Ground state of a quantum graph with one independent loop and two Dirichlet ends

The wires are AB, BC, BD, BE, DF, DG, FH, FM, HI, IJ, IK, IL, LM, LN, HO, MO of length 1. On each, the Hamiltonian is −d²/dx². At an end marked O, ψ = 0. At the vertices A to N, ψ is continuous and its outgoing slopes add up to zero. Bound the lowest level λ₁.

Bounds are rounded outwards (lower ones down, upper ones up), and the tabulated energies are rounded up. Gaps come from the printed bounds.

The total length is 16, and cutting AB, BC, BD, BE, DF, DG, IJ, IK or LN would isolate a part from O, so rearrangement onto an interval with one free end gives λ₁ ≥ π²/1024 ≥ 0.00963.

The torsion function w solves −w″ = 1. Its vertex values, named after the vertices, obey Σ(own − neighbour's)/ℓ = Σℓ/2, summed over a vertex's wires, of lengths ℓ:

2A − 2B = 1
−A + 4B − C − D − E = 2
−2B + 2C = 1
−2B + 6D − 2F − 2G = 3
−2B + 2E = 1
−2D + 6F − 2H − 2M = 3
−2D + 2G = 1
−2F + 6H − 2I = 3
−H + 4I − J − K − L = 2
−2I + 2J = 1
−2I + 2K = 1
−2I + 6L − 2M − 2N = 3
−2F − 2L + 6M = 3
−2L + 2N = 1

So (A, B, C, D, E, F, G, H, I, J, K, L, M, N) = (328, 320, 328, 264, 328, 176, 272, 121, 163, 171, 171, 157, 119, 165)/16.

wire | ℓ | w, with x from the first end | maximum | ∫w | ∫w²
AB | 1 | 41/2 − x²/2 | 41/2 at A | 61/3 | 413.467
BC | 1 | 20 + x − x²/2 | 41/2 at C | 61/3 | 413.467
BD | 1 | 20 − 3x − x²/2 | 20 at B | 55/3 | 337.133
BE | 1 | 20 + x − x²/2 | 41/2 at E | 61/3 | 413.467
DF | 1 | 33/2 − 5x − x²/2 | 33/2 at D | 83/6 | 193.883
DG | 1 | 33/2 + x − x²/2 | 17 at G | 101/6 | 283.383
FH | 1 | 11 − 47x/16 − x²/2 | 11 at F | 9.365 | 88.682
FM | 1 | 11 − 49x/16 − x²/2 | 11 at F | 9.302 | 87.588
HI | 1 | 121/16 + 25x/8 − x²/2 | 163/16 at I | 215/24 | 80.827
IJ | 1 | 163/16 + x − x²/2 | 171/16 at J | 505/48 | 110.710
IK | 1 | 163/16 + x − x²/2 | 171/16 at K | 505/48 | 110.710
IL | 1 | 163/16 + x/8 − x²/2 | 10.20 at x = 1/8 | 121/12 | 101.687
LM | 1 | 157/16 − 15x/8 − x²/2 | 157/16 at L | 209/24 | 76.307
LN | 1 | 157/16 + x − x²/2 | 165/16 at N | 487/48 | 102.960
HO | 1 | 121/16 − 113x/16 − x²/2 | 121/16 at H | 3.865 | 19.702
MO | 1 | 119/16 − 111x/16 − x²/2 | 119/16 at M | 3.802 | 19.067

For a positive function, the least value of −w″/w is a lower bound (Barta), so λ₁ ≥ 1/max w ≥ 0.04878. As a trial state, w gives λ₁ ≤ ∫w/∫w² ≈ 195.27/2853.0, at most 0.06845.

A bound on λ₂ comes from the trace of the Green function. Between vertices it is the inverse R of the conductance matrix, and 16R has the lower triangle

A: 64
B: 48 48
C: 48 48 64
D: 32 32 32 32
E: 48 48 48 32 64
F: 16 16 16 16 16 16
G: 32 32 32 32 32 16 48
H: 8 8 8 8 8 8 8 11
I: 8 8 8 8 8 8 8 9 19
J: 8 8 8 8 8 8 8 9 19 35
K: 8 8 8 8 8 8 8 9 19 19 35
L: 8 8 8 8 8 8 8 7 13 13 13 19
M: 8 8 8 8 8 8 8 5 7 7 7 9 11
N: 8 8 8 8 8 8 8 7 13 13 13 19 9 35

Setting ψ = 0 at all vertices lowers no level, and reduces Σ1/λₙ by T = Σℓ(Rᵤᵤ + Rᵤᵥ + Rᵥᵥ)/3 = (160 + 160 + 112 + 160 + 64 + 112 + 35 + 35 + 39 + 73 + 73 + 51 + 39 + 73 + 11 + 11)/48 = 151/6. It leaves the lowest levels π² and π². So 1/λ₁ ≤ T + 1/π², or λ₁ ≥ 0.03957, and 1/λ₂ ≤ T + 2/π² − 1/0.06845, or λ₂ ≥ 0.0929.

With more digits, the energy of w is 195.271/2853.04 ≈ 0.068443, and its variance is 16/2853.04 − 0.068443² ≈ 0.0009236. Temple's bound is 0.068443 − 0.0009236/(0.0929 − 0.068443), so λ₁ ≥ 0.03067, no better than Barta's 0.04878. Each further step solves −v″ = w and replaces w by v. The table gives its energy and variance, and Temple's bound both with λ₂ ≥ 0.0929 and with λ₂ ≥ 0.201, which an exact count of levels proves.

step | upper | variance | lower, with 0.0929 | with 0.201 | smaller gap/upper | time so far
1 | 0.068444 | 0.0009236 | 0.03067 | 0.06147 | 10% | <1 ms
2 | 0.06481 | 5.60×10⁻⁵ | 0.06281 | 0.06439 | 0.65% | 3 ms
3 | 0.0644455 | 5.675×10⁻⁶ | 0.064246 | 0.064403 | 0.066% | 5 ms
4 | 0.0644084 | 5.78×10⁻⁷ | 0.0643881 | 0.0644041 | 0.0067% | 8 ms